The band edge of a layered potential

(a) A particle on the line has H = −d²/dx² + V (ħ²/2m = 1). V is periodic, and each period has layers of widths w = (1/4, 1/2, 1/2) and heights h = (0, 16, 1). Enclose the bottom E₀ of the spectrum.
(b) As in (a), with h = (0, 16, 3).

Bounds are rounded outwards (lower ones down, upper ones up), the free gap is rounded down, and the rank-one test's sum is rounded up. Percentages come from the rounded numbers as printed.

(a) The bottom belongs to a periodic function, and H ≥ V + W′ − W² for any W. The mean of V is μ = (8 + 1/2)/(5/4) = 34/5, an upper bound. With W′ = μ − V, W passes the interfaces at 0, 17/10, −29/10, 0 plus a constant, so centring it gives E₀ ≥ 34/5 − (23/10)² = 151/100 = 1.51.

On one period −d²/dx² ≥ Δ(1 − |1⟩⟨1|), with Δ ≤ 4π²/(Σw)², the free gap, and |1⟩ the normalized constant. By Cauchy–Schwarz, H ≥ E if E < Δ and Σw/(h + Δ − E) ≤ Σw/Δ. Here 64π²/25 > 25 = Δ, and E = 29/6 passes the rank-one test: 3/242 + 3/217 + 3/127 ≤ 0.04985 ≤ 1/20. So E₀ ≥ 29/6 > 4.833.

For an upper bound let g be periodic with mean zero and g″ = V − μ, so that ∫Vg = −∫g′². At depth t in each layer, the first-order correction is
  g = 47/160 − 13t/20 − 17t²/5: ∫g′² = 2989/4800, ∫g² = 4101/512000
  g = −13/160 − 47t/20 + 23t²/5: ∫g′² = 2119/2400, ∫g² = 34123/768000
  g = −17/160 + 9t/4 − 29t²/10: ∫g′² = 1609/2400, ∫g² = 23923/768000
In all ∫g′² = 2089/960, ∫g² = 25679/307200 and ∫(V − μ)g² = 33337/192000. So 1 + (4/5)g gives E₀ ≤ 34/5 + (−2089/1000 + 33337/300000)/(5/4 + 25679/480000) < 5.283.

So 4.833 ≤ E₀ ≤ 5.283, a gap of 29% of the depth below V's mean (1.53). Numerically (uncertified) E₀ ≈ 5.2678. On the same scale the lower bounds 1.510 and 4.833 miss it by 246% and 28%, and the upper bounds 6.800 and 5.283 by 100% and 0.99%.

(b) The mean of V is μ = (8 + 3/2)/(5/4) = 38/5, an upper bound. With W′ = μ − V, W passes the interfaces at 0, 19/10, −23/10, 0 plus a constant, so centring it gives E₀ ≥ 38/5 − (21/10)² = 319/100 = 3.19.

Here 64π²/25 > 25 = Δ, and E = 35/6 passes the rank-one test: 3/230 + 3/211 + 3/133 ≤ 0.04982 ≤ 1/20. So E₀ ≥ 35/6 > 5.8333.

At depth t in each layer, the first-order correction is
  g = 9/32 − 7t/20 − 19t²/5: ∫g′² = 2389/4800, ∫g² = 13127/1536000
  g = −7/160 − 9t/4 + 21t²/5: ∫g′² = 597/800, ∫g² = 9249/256000
  g = −19/160 + 39t/20 − 23t²/10: ∫g′² = 1297/2400, ∫g² = 17867/768000
In all ∫g′² = 571/320, ∫g² = 6957/102400 and ∫(V − μ)g² = 8417/64000. So 1 + (5/6)g gives E₀ ≤ 38/5 + (−3997/2304 + 8417/92160)/(5/4 + 773/16384) < 6.3331.

So 5.8333 ≤ E₀ ≤ 6.3331, a gap of 39% of the depth below V's mean (1.28). Numerically (uncertified) E₀ ≈ 6.32428. On the same scale the lower bounds 3.1900 and 5.8333 miss it by 245% and 38%, and the upper bounds 7.6000 and 6.3331 by 100% and 0.69%.